A particle in a polyiamond of 25 triangles

·· ·· ·· ▲A ·· ·· ·· ▲B ··
▲C ▼D ▲E ▼F ▲G ▼H ▲I ▼J ▲K
▼L ▲M ▼N ▲O ▼P ▲Q ▼R ▲S ··
·· ·· ▲T ▼U ▲V ▼W ▲X ▼Y ··

These equilateral triangles of side 1 are joined along their common edges. Bound the lowest eigenvalue λ₁ of the continuum −∇² with hard walls. Which corners limit the accuracy?

Bounds are rounded outwards (lower ones down, upper ones up), and the tabulated levels μ are rounded down. Gaps come from the printed bounds.

The area is 25√3/4, so Faber–Krahn gives λ₁ ≥ 1.678. Along the three lattice directions, chord lengths ℓ are at most (4, 4, 4) in Q; (5, 4, 3) in F, G and I; (4, 4, 3) in P, R and W. Each chord costs at least π²/ℓ², |∇ψ|² is 2/3 of the three squared derivatives' sum, and no triangle, listed or not, has a smaller Σ1/ℓ² than the first, so λ₁ ≥ (2π²/3)(1/16 + 1/16 + 1/16) ≥ 1.233.

Crouzeix–Raviart functions are linear on each triangle and match only at edge midpoints. Their lowest level μ obeys μu = 16u − 4s, where s sums u over the other edges of an edge's two triangles. By Collatz–Wielandt, the largest s/u for any positive u on the 29 inner edges bounds μ from below:

edge | u | s | s/u ≤
AF | 36 | 58 + 68 = 126 | 3.500
BJ | 15 | 37 + 15 = 52 | 3.467
CD | 14 | 9 + 38 = 47 | 3.358
CL | 9 | 14 + 15 = 29 | 3.223
DE | 38 | 14 + 58 + 61 = 133 | 3.500
EF | 58 | 36 + 38 + 61 + 68 = 203 | 3.500
EN | 61 | 38 + 58 + 43 + 75 = 214 | 3.509
FG | 68 | 36 + 58 + 57 + 88 = 239 | 3.515
GH | 57 | 68 + 88 + 43 = 199 | 3.492
GP | 88 | 68 + 57 + 92 + 92 = 309 | 3.512
HI | 43 | 57 + 37 + 56 = 150 | 3.489
IJ | 37 | 15 + 43 + 56 + 15 = 129 | 3.487
IR | 56 | 43 + 37 + 74 + 42 = 196 | 3.500
JK | 15 | 15 + 37 = 52 | 3.467
LM | 15 | 9 + 43 = 52 | 3.467
MN | 43 | 61 + 15 + 75 = 151 | 3.512
NO | 75 | 61 + 43 + 92 + 68 = 264 | 3.520
OP | 92 | 88 + 75 + 68 + 92 = 323 | 3.511
OU | 68 | 75 + 92 + 31 + 41 = 239 | 3.515
PQ | 92 | 88 + 92 + 74 + 70 = 324 | 3.522
QR | 74 | 56 + 92 + 70 + 42 = 260 | 3.514
QW | 70 | 92 + 74 + 43 + 37 = 246 | 3.515
RS | 42 | 56 + 74 + 17 = 147 | 3.500
SY | 17 | 42 + 16 = 58 | 3.412
TU | 31 | 68 + 41 = 109 | 3.517
UV | 41 | 68 + 31 + 43 = 142 | 3.464
VW | 43 | 70 + 41 + 37 = 148 | 3.442
WX | 37 | 70 + 43 + 16 = 129 | 3.487
XY | 16 | 17 + 37 = 54 | 3.375

So μ ≥ 16 − 4×81/23 = 44/23, from PQ. Liu's bound 1/λ₁ ≤ 1/μ + (0.1893h)² allows for what such functions miss on triangles of side h. With h = 1 it gives λ₁ ≥ 1.790. From above, take a continuous piecewise linear ψ with these values on the lattice with h = 1/2, where dots lie on the wall:

                 ·               ·
               ·   ·           ·   ·
     ·   ·   ·   4   ·   ·   ·   1   ·
   ·   3   5   9  11  10   8   4   1   ·
 ·   2   6  10  15  17  16  10   ·   ·   ·
   ·   3   6  12  18  19  15   8   ·
     ·   ·   ·  11  16  15  11   5   ·
           ·   4   8   9   8   5   ·
         ·   ·   ·   ·   ·   ·   ·

With Σψ² = 3605 and Σψψ′ = 9188 over neighbouring pairs, λ₁ ≤ 32(10815 − 9188)/(10815 + 9188) ≤ 2.603. On finer meshes, the same two methods give:

h | edges | μ | lower | upper | gap/upper | time
1/2 | 133 | 2.2186 | 2.175 | 2.593 | 16% | 7 ms
1/4 | 566 | 2.310 | 2.298 | 2.445 | 6.0% | 10 ms
1/8 | 2332 | 2.3463 | 2.343 | 2.397 | 2.3% | 30 ms
1/16 | 9464 | 2.360 | 2.359 | 2.381 | 0.92% | 0.3 s (also bounding λ₂ to λ₅)

The finest mesh also proves λ₂ ≥ ρ = 4.62. For a normalized trial state u of energy Λ < ρ and a field σ with div σ = −Λu, let η² = ∫|σ − ∇u|². Lehmann–Goerisch gives 1/λ₁ ≤ 1/Λ + ρη²/(Λ²(ρ − Λ)).

degree | triangles | η² | lower | upper Λ | gap/upper | time
2 | 100 | 0.037 | 2.321 | 2.3961 | 3.1% | 10 ms
4 | 100 | 0.0092 | 2.356 | 2.3755 | 0.82% | 10 ms
2 | 208, graded | 0.0055 | 2.363 | 2.375 | 0.51% | 10 ms
4 | 316, graded | 4.4×10⁻⁵ | 2.369637 | 2.369728 | 0.0038% | 40 ms

At a corner of angle θ, ψ grows as r to the power 180°/θ. With degree 4 and no grading, the small triangles that touch singular corners hold these shares of η²:

corner shared by | angle | exponent | share
MNOTU | 300° | 3/5 | 59.0%
IJKRS | 300° | 3/5 | 25.9%
AFGH | 240° | 3/4 | 7.8%
ADEF | 240° | 3/4 | 4.7%
BHIJ | 240° | 3/4 | 2.1%
the other five together | – | – | 0.1%

The rest of the mesh holds 0.4%.